Rydberg blockade on a 28-site patch of the honeycomb lattice, at detuning Δ = 3

28 atoms sit on a triangular grid of spacing 1 (dots are empty):
   1   2   .   3   4
 5   .   6   7   .   8
   9  10   .  11  12
13   .  14  15   .  16
  17  18   .  19  20
21   .  22  23   .  24
  25  26   .  27  28
A radius of 1.9 blockades 91 pairs. No such pair may be doubly excited. In units of half the Rabi frequency, H = −Σ σˣᵢ − Δk on the allowed configurations, where k counts excited atoms and Δ = 3. Bound the lowest energy E₀.

Bounds, including those on Hψ/ψ, ⟨k⟩ and the cliques' levels, are rounded outwards (lower ones down, upper ones up). Widths come from the printed bounds.

Keeping the blockade only inside the cliques {1,2,6}, {3,4,8}, {5,9,10,13}, {7,11,12,15}, {14,17,18,22}, {16,19,20,24}, {21,25,26}, {23,27,28} enlarges the space, which can only lower the energy. Each clique is then a superatom whose drive grows as √size, with lowest level −(3 + √(9 + 4×4))/2 = −4 and −(3 + √(9 + 4×3))/2 > −3.792, so E₀ ≥ −4×4 − 4×3.792 = −31.168.

Off-diagonal elements are ≤ 0, so E₀ ≥ min Hψ/ψ for any ψ > 0 (Barta). The N(k) configurations with k excitations leave at most F(k) atoms free to be excited. Take ψ = 1.11ᵏ. Then Hψ/ψ (last column) is lowest for an excited set that leaves the most free:
k | N | such a set | its free atoms | F | −k/1.11 − 3k − 1.11F ≥
0 | 1 | {} | {1…28} | 28 | −31.08
1 | 28 | {1} | {3,4,7,8,10…28} | 23 | −29.44
2 | 287 | {1,3} | {10,12…28} | 18 | −27.79
3 | 1370 | {1,13,25} | {3,4,7,8,11,12,14,15,16,19,20,23,24,27,28} | 15 | −28.36
4 | 3207 | {1,10,17,26} | {3,4,8,11,12,16,19,20,24,27,28} | 11 | −27.82
5 | 3590 | {1,3,10,17,26} | {12,16,19,20,24,27,28} | 7 | −27.28
6 | 1786 | {1,7,8,13,14,25} | {20,23,24,27,28} | 5 | −28.96
7 | 328 | {1,7,8,13,14,20,27} | {25,26} | 2 | −29.53
8 | 14 | {1,3,10,12,17,19,26,28} | {} | 0 | −31.21
So this ψ gives E₀ ≥ −31.21. From above, ψ = 6.3ᵏ weights the rows by N×39.69ᵏ, mostly k = 6 (4.8%), k = 7 (35.2%) and k = 8 (59.7%). The unrounded weights give ⟨k⟩ ≥ 7.543, so E₀ ≤ −(3 + 2/6.3)⟨k⟩ ≤ −25.02.

Now let ψ be any function of k. Barta gives E₀ ≥ −29.14 if every ratio r(k) = ψ(k+1)/ψ(k) has F(k)r(k) ≤ 29.14 − 3k − k/r(k−1). Rounding each down:
  r(0) = 29.14/28 → 1.04
  r(1) = (29.14 − 3 − 1/1.04)/23 → 1.094
  r(2) = (29.14 − 6 − 2/1.094)/18 → 1.183
  r(3) = (29.14 − 9 − 3/1.183)/15 → 1.173
  r(4) = (29.14 − 12 − 4/1.173)/11 → 1.248
  r(5) = (29.14 − 15 − 5/1.248)/7 → 1.447
  r(6) = (29.14 − 18 − 6/1.447)/5 → 1.398
  r(7) = (29.14 − 21 − 7/1.398)/2 → 1.566
and finally 29.14 − 24 − 8/1.566 ≈ 0.031 ≥ 0. This is a tridiagonal eigenproblem with squared off-diagonals (k+1)F(k) = 28, 46, 54, 60, 55, 42, 35, 16. Rayleigh's upper bound replaces F(k) by its mean (k+1)N(k+1)/N(k), giving 28, 2²×287/28 ≈ 41.0, 3²×1370/287 ≈ 43.0, 4²×3207/1370 ≈ 37.5, 5²×3590/3207 ≈ 28.0, 6²×1786/3590 ≈ 17.9, 7²×328/1786 ≈ 9.00, 8²×14/328 ≈ 2.73.

Barta's and Rayleigh's bounds, each optimized separately, with parameters counted after symmetry and widths relative to the 2.7157 that driving provably gains below −24:
  ψ(k), from the two tridiagonal eigenvalues (8 parameters): [−29.1312, −25.1836], 145%
  a factor per excited atom (8 parameters): [−31.0974, −25.5904], 203%
  × a function of k (15 parameters, 0.2 s): [−28.9225, −25.5971], 122%
  × a factor per free atom (23 parameters, 0.6 s): [−27.2088, −26.3100], 33%
  × pair factors at distance 2 in the blockade graph (57 parameters, 2 s): [−26.9359, −26.5851], 13%
  eigenvector (all 10,611 configurations): [−26.7158, −26.7157]

Eigenvectors also give E₀ ≥ −24.9237 at Δ = 2.75 and −28.5354 at 3.25. By concavity in Δ, the ground state's ⟨k⟩ lies between 4(26.7157 − 24.9237) = 7.168 and 4(28.5354 − 26.7157) = 7.2788. So a measurement finds one of the 14 maximum independent sets with probability ≥ ⟨k⟩ − 7 ≥ 0.168 (numerically 0.45).